Barta bounds for the 2sσ level of PH¹⁵⁺ at R = 1

An electron in ℝ³ has H = −½Δ − 15/r_A − 1/r_B in atomic units, with A and B fixed 1 apart. With ξ = r_A+r_B and η = r_B−r_A, 2sσ is f(ξ)g(η), where f has one node and g has no node. We enclose its energy E without any integral.

Bounds are rounded outwards (lower ones down, upper ones up). Gaps come from the printed bounds.

For E = −2p², 2r_Ar_B(H−E) acts on fg as the sum of
X = −(ξ²−1)∂² − 2ξ∂ + p²(ξ²−1) − 16ξ and Y = −(1−η²)∂² + 2η∂ + p²(1−η²) − 14η.
X's second eigenvalue α and Y's lowest β grow with p and cancel at 2sσ, so α + β ≥ 0 at some p proves E ≥ −2p². Barta's inequality, applied between the nodes, keeps them within the ranges of Xf/f and Yg/g for trial functions with the right numbers of nodes. These ratios have poles unless Xf and Yg vanish at the nodes.

From below, take p = 3.82, t = (ξ−1)/(ξ+1) in [0,1), and f = (ξ+1)^(1.1) e^(−3.82ξ)h(t). Then Xf/f has the term (7.64×2.1 − 16)ξ ≥ 0.044, and the rest is −9.504 − 1.21t − [t(1−t)²h″ + (1 − 15.08t − 1.2t²)h′]/h. Put h = (t−0.066)exp(∫v dt) with v ≈ 0.0044, which makes Xf vanish at 0.066. That makes the rest
5.6431 + 0.0734t − 0.0035t² − (2×10⁻⁵)t³,
which runs from 5.6431 at t = 0 to 5.7130 at 1. Adding the ξ term's 0.044, α ≥ 5.687.
Put g = exp(∫v dη) with v = 4.4 − 0.19η. Then Yg/g = 14.5924 − 14η − 14.5924η² − (1−η²)(19.17 − 1.672η + 0.0361η²) + 2η(4.4 − 0.19η)
= −4.5776 − 3.528η + 4.1615η² − 1.672η³ + 0.0361η⁴,
whose turning and end values are 4.8200 at η = −1, −5.5779 at 0.81, −5.5772 at 0.91 and −5.5800 at 1. So β ≥ −5.580, α + β ≥ 0.107, and E ≥ −2(3.82)² ≥ −29.19. Here and below, coefficients are shown rounded, but each step and value uses the exact ones.

From above, take p = 3.72, and f = (ξ+1)^(1.15) e^(−3.72ξ)h(t). Then Xf/f has the term (7.44×2.15 − 16)ξ ≤ −0.004, and the rest is −9.706 − 1.323t − [t(1−t)²h″ + (1 − 14.58t − 1.3t²)h′]/h. Put h = (t−0.068)exp(∫v dt) with v ≈ −0.022, which makes Xf vanish at 0.068. That makes the rest
5.021 − 0.421t + 0.016t² − 0.0005t³,
which runs from 5.021 at t = 0 to 4.616 at 1. Adding the ξ term's −0.004, α ≤ 5.02.
Put g = exp(∫v dη) with v = 6.89 − 2.71η. Then Yg/g = 13.838 − 14η − 13.838η² − (1−η²)(44.762 − 37.344η + 7.344η²) + 2η(6.89 − 2.71η)
= −30.924 + 37.124η + 18.160η² − 37.344η³ + 7.344η⁴,
whose turning and end values are −5.200 at η = −1, −40.317 at −0.42, −5.207 at 0.91 and −5.640 at 1. So β ≤ −5.20, α + β ≤ −0.18, and E ≤ −2(3.72)² ≤ −27.6.

At p = 3.82, α's floor 5.687 becomes −17.72 with the node 0.066 at 0.056 and 2.51 with the node 0.066 at 0.076. At p = 3.82, β's floor −5.580 becomes −14.38 without the coefficient 4.4 and −6.19 without the coefficient −0.19. Without (ξ+1)^(1.1), Xf/f would fall like −8.36ξ and give no bound.

Tuning p, the nodes and the polynomials in the two exponents, of the listed degrees in t and η, gives these bounds on E. It starts from a fit to the finite-difference results below. The slack is how far the floors lie under α and β at the true p.
degrees | lower | upper | gap/(−E) | slack under α, β | time
1, 0 | −49.5 | −5.8 | 151% | 5×10⁻⁵, 8 | 80 ms
1, 1 | −29.1 | −19.2 | 34% | 5×10⁻⁵, 0.04 | 60 ms
2, 2 | −28.96 | −28.09 | 3.0% | <10⁻⁶, 0.005 | 0.1 s
2, 3 | −28.952 | −28.855 | 0.34% | <10⁻⁶, 0.0007 | 90 ms
3, 4 | −28.951 | −28.937 | 0.048% | <10⁻⁶, 0.0001 | 0.1 s
4, 6 | −28.95059 | −28.95009 | 0.0017% | <10⁻⁶, 2×10⁻⁵ | 0.1 s
5, 8 | −28.95065 | −28.95053 | 0.00041% | <10⁻⁶, 8×10⁻⁵ | 0.1 s

Finite differences, uncertified, give E ≈ −28.9506 and α = −β ≈ 5.598, with f vanishing at t ≈ 0.066. At degree 2, the best Yg/g touches its floor at 0.78 (weight 0.53) and 1.00 (weight 0.47), the weights being the Lagrange multipliers of the search for the highest floor. As a distribution these have ⟨η⟩ = 0.88 and ⟨η²⟩ = 0.79, against the true 0.88 and 0.79.